Vibrational levels v = 0 to 4 of ⁶⁶Zn¹²⁷I

The ²Σ⁺ state of ⁶⁶Zn¹²⁷I, not rotating and with electron spin ignored, is modelled in cm⁻¹ on the whole line by

H = −0.7615 d²/dx² + V, V = 15690y² + 500y³ − 100y⁴ − 1000y⁵ + 800y⁶, y = 1 − e⁻ˣ < 1.

Here x = 1.4(r − 2.519) for a bond length r in Å, and the reduced mass 43.387 u gives the kinetic coefficient K = 0.7615. V was fitted to CCSD(T)/def2-TZVPP energies from 2.33 to 2.89 Å (rms error 0.4 cm⁻¹ about its unrounded minimum) and made to keep a single well outside that range; the rounded numbers define H.

Enclose the eigenvalues E₀ < … < E₄. Could a single Morse curve have these 5 levels? All claims are about this model, not about experiment.

Bounds, including derived ones and any figure marked "at least", are rounded outwards (lower ones down, upper ones up). Unless stated otherwise, widths and differences come from the printed numbers.

A lower bound on E₄ from a trial function needs one on E₅ first. The Morse curve M = 15640(y + 0.0009)² − 3 lies under V, since V − M ≈ 2.987 − 28.15y + 50y² + 500y³ − 100y⁴ − 1000y⁵ + 800y⁶ is never negative for y ≤ 1 (Sturm's theorem). Its levels, 218.461(v + ½) − 0.7615(v + ½)² − 3, are lower bounds by the min–max principle: E₀ ≥ 106.0, E₁ ≥ 322.9, E₂ ≥ 538.3, E₃ ≥ 752.2, E₄ ≥ 964.6 and E₅ ≥ 1175.5.

As trial functions take φ_v = exp(−(143.13 − v)x − 143.55e⁻ˣ) L_v^(286.26 − 2v)(287.1e⁻ˣ), with L a Laguerre polynomial. They are the eigenfunctions of a Morse curve close to 15692(y + 0.000557)², and their mean energies ε and variances σ² are rational. Kato's inequalities, ε − σ²/(β − ε) ≤ E_v ≤ ε + σ²/(ε − α) for E_(v−1) ≤ α < ε < β ≤ E_(v+1), pass each level's best bound so far to its neighbour. Going down, the first step is 968.89239 − 2.001/(1175.5 − 968.89239) for E₄. Going up from E₀ ≤ 109.1215, the first step is 326.26527 + 1.142/217.14377 for E₁.

v | ε | σ² | lower | upper
0 | 109.12146 | 0.5942 | 109.1187 | 109.1215
1 | 326.26527 | 1.142 | 326.2599 | 326.2706
2 | 541.94262 | 0.9640 | 541.9381 | 541.9471
3 | 756.15212 | 1.011 | 756.1473 | 756.1569
4 | 968.89239 | 2.001 | 968.8827 | 968.9018

Lehmann's method uses all functions at once: if (H − λ)(H − 1175.5) is negative on a j-dimensional space, at least j levels lie between λ and 1175.5, and as at most 5 lie below that, E_(5−j) > λ. Take exp(−(139.13 + k)x − 143.55e⁻ˣ) for k = 0, …, N − 1, which span φ₀ to φ₄ at N = 5. With Ritz values from above, the widths, in parts per million of the fundamental (217.1 cm⁻¹), are as follows. The first row is the table above, and the others are taken before rounding. Only the first row's time includes optimizing the exponents.

functions | E₀ | E₁ | E₂ | E₃ | E₄ | time
one each | 13 | 49 | 41 | 44 | 88 | 700 ms
N = 5 | 0.0010 | 0.17 | 3.3 | 9.2 | 40 | 9 ms
N = 9 | <0.001 | <0.001 | <0.001 | <0.001 | 0.064 | 10 ms
N = 13 | <0.001 | <0.001 | <0.001 | <0.001 | <0.001 | 20 ms

Combining the same 5 functions divides the width by 13000 for E₀, and by 2.2 for E₄. For v = 1 and 2, ε is provably below E_v (by up to 0.00070), so the mean alone would have been a false upper bound. The best of these enclosures for ⁶⁶Zn¹²⁷I, rounded outwards, are:

v | E_v | E_v − 2E_(v−1) + E_(v−2)
0 | [109.11890, 109.11891] | –
1 | [326.26557, 326.26558] | –
2 | [541.94332, 541.94333] | [−1.46894, −1.46890]
3 | [756.15129, 756.15130] | [−1.46980, −1.46976]
4 | [968.88856, 968.88857] | [−1.47072, −1.47068]

A Morse spectrum has equal second differences, so these levels are not one. Extrapolating it from the lowest three gives 6E₂ − 8E₁ + 3E₀ for v = 4. That lies in [968.89198, 968.89215], and is too high by at least 0.0034 cm⁻¹.

Gaps and ratios use the printed bounds unless stated. Intermediate decimals and uncertified values are each rounded from full precision.